The spinless Salpeter equation for a particle of mass 1 in an algebraic well

In the continuum in three dimensions (ħ = c = 1), H = √(p² + 1) + V(r), with V = −1.2/(1 + 0.01r²)². Bound the lowest level E for ℓ = 0, 1 and 2. Gaps are relative to the binding energy below 1.

Bounds are rounded outwards (lower ones down, upper ones up). Gaps and other percentages come from the printed numbers.

Two local substitutes for the root give lower bounds. One is Herbst's inequality, which in the sector ℓ is |p| ≥ C/r with C = 2Γ(ℓ/2 + 1)²/Γ(ℓ/2 + ½)². It's applied after √(p² + 1) ≥ s|p| + √(1 − s²) for any s in [0, 1]. The other uses that the square root is operator monotone: for any φ(r), 1 + p² ≥ M = 1 + φ′ + (2ℓ + 2)φ/r − φ², so H ≥ V + √M if M ≥ 0. From above, the root lies below each tangent (1 + p² + μ²)/(2μ), which gives a Schrödinger operator, and Ritz's method can take it exactly in momentum space. All bounds are proved in interval arithmetic. Brackets show the gap to the best bound on the other side.

For ℓ = 0, where the binding energy is about 0.913 (uncertified):
- With C = 2/π and s = 0.35, V + 0.35C/r ≥ −1.0025, with its minimum at r ≈ 1.7, and the mass adds about 0.9367, so E ≥ −0.066 (17%).
- φ = 0.26r e^(−0.1r) gives M = 1 + 0.78e^(−0.1r) − 0.026r e^(−0.1r) − 0.0676r²e^(−0.2r) and E ≥ 0.0774 (1.1%), tightest at r ≈ 2.5.
- φ = 0.2838r e^(−0.1r) − 0.201r/(4 + r²) gives M = 1 + 0.8514e^(−0.1r) − 0.02838r e^(−0.1r) − 0.08054244r²e^(−0.2r) − 0.603/(4 + r²) + 0.1140876r²e^(−0.1r)/(4 + r²) + 0.361599r²/(4 + r²)² and E ≥ 0.0856 (0.18%), tightest at r ≈ 1.2 and 2.5.
- The best φ solves a Klein–Gordon problem: a validated node count shows 1 + p² ≥ max(0.08653 − V, 0)², so E ≥ 0.08653 (0.078%).
- The nonrelativistic tangent μ = 1 adds 1 to the level of p²/2 + V, at most −0.898793, so E ≤ 0.10121 (1.6%).
- The tangent μ = 1.14 adds about 1.008596 to the level of p²/2.28 + V, at most −0.916304, so E ≤ 0.09230 (0.63%).
- The radial function e^(−0.59r) has ⟨V⟩ ≈ −1.038838 and ⟨p²⟩ = 0.3481, so Jensen's inequality would put its kinetic term below 1.161078. Its momentum density, ∝ p²/(p² + 0.3481)⁴, gives about 1.146103, so E ≤ 0.10727 (2.3%).
- Polynomials of 4, 6 and 8 terms times e^(−1.2r) give E ≤ 0.0874331, 0.0872476 and 0.0872458 (1.4 s).
So 0.08653 ≤ E ≤ 0.0872458, a gap of 0.078%. The last Ritz step gained 0.25% of that.

For ℓ = 1, where the binding energy is about 0.744 (uncertified):
- With C = π/2 and s = 0.5, V + 0.5C/r ≥ −0.7517, with its minimum at r ≈ 2.7, and the mass adds about 0.8660, so E ≥ 0.114 (19%).
- φ = 0.28r e^(−0.1r) gives M = 1 + 1.4e^(−0.1r) − 0.028r e^(−0.1r) − 0.0784r²e^(−0.2r) and E ≥ 0.2477 (1.1%), tightest at r ≈ 3.7.
- φ = 0.292r e^(−0.1r) − 0.213r/(4 + r²) gives M = 1 + 1.46e^(−0.1r) − 0.0292r e^(−0.1r) − 0.085264r²e^(−0.2r) − 1.065/(4 + r²) + 0.124392r²e^(−0.1r)/(4 + r²) + 0.380631r²/(4 + r²)² and E ≥ 0.2539 (0.27%), tightest at r ≈ 2.9 and 8.7.
- The best φ gives E ≥ 0.25514 (0.11%).
- The nonrelativistic tangent μ = 1 adds 1 to the level of p²/2 + V, at most −0.716788, so E ≤ 0.28322 (3.8%).
- The tangent μ = 1.21 adds about 1.018223 to the level of p²/2.42 + V, at most −0.755468, so E ≤ 0.26276 (1.0%).
- The radial function r e^(−0.72r) has ⟨V⟩ ≈ −0.945637 and ⟨p²⟩ = 0.5184, so Jensen's inequality would put its kinetic term below 1.232234. Its momentum density, ∝ p⁴/(p² + 0.5184)⁶, gives about 1.217101, so E ≤ 0.27147 (2.2%).
- Polynomials of 4, 6 and 8 terms times r e^(−1.5r) give E ≤ 0.2559574, 0.2559263 and 0.2559239 (1.4 s).
So 0.25514 ≤ E ≤ 0.2559239, a gap of 0.11%. The last Ritz step gained 0.31% of that.

For ℓ = 2, where the binding energy is about 0.591 (uncertified):
- With C = 8/π and s = 0.59, V + 0.59C/r ≥ −0.5233, with its minimum at r ≈ 3.5, and the mass adds about 0.8074, so E ≥ 0.284 (21%).
- φ = 0.286r e^(−0.1r) gives M = 1 + 2.002e^(−0.1r) − 0.0286r e^(−0.1r) − 0.081796r²e^(−0.2r) and E ≥ 0.4031 (0.98%), tightest at r ≈ 4.2.
- φ = 0.339r e^(−0.1r) − 0.2261r/(2 + r) gives M = 1 + 2.373e^(−0.1r) − 0.0339r e^(−0.1r) − 0.114921r²e^(−0.2r) − 1.5827/(2 + r) + 0.1532958r²e^(−0.1r)/(2 + r) + 0.2261r/(2 + r)² − 0.05112121r²/(2 + r)² and E ≥ 0.4066 (0.39%), tightest at r ≈ 0, 3.9 and 8.1.
- The best φ gives E ≥ 0.40817 (0.13%).
- The nonrelativistic tangent μ = 1 adds 1 to the level of p²/2 + V, at most −0.550345, so E ≤ 0.44966 (7.0%).
- The tangent μ = 1.28 adds 1.030625 to the level of p²/2.56 + V, at most −0.613828, so E ≤ 0.41680 (1.5%).
- The radial function r² e^(−0.82r) has ⟨V⟩ ≈ −0.857856 and ⟨p²⟩ = 0.6724, so Jensen's inequality would put its kinetic term below 1.293214. Its momentum density, ∝ p⁶/(p² + 0.6724)⁸, gives about 1.278021, so E ≤ 0.42017 (2.0%).
- Polynomials of 4, 6 and 8 terms times r² e^(−1.5r) give E ≤ 0.4089314, 0.4089157 and 0.4089128 (1.6 s).
So 0.40817 ≤ E ≤ 0.4089128, a gap of 0.13%. The last Ritz step gained 0.39% of that.

The step from ℓ = 0 to ℓ = 1 is therefore between 0.1678 and 0.1694.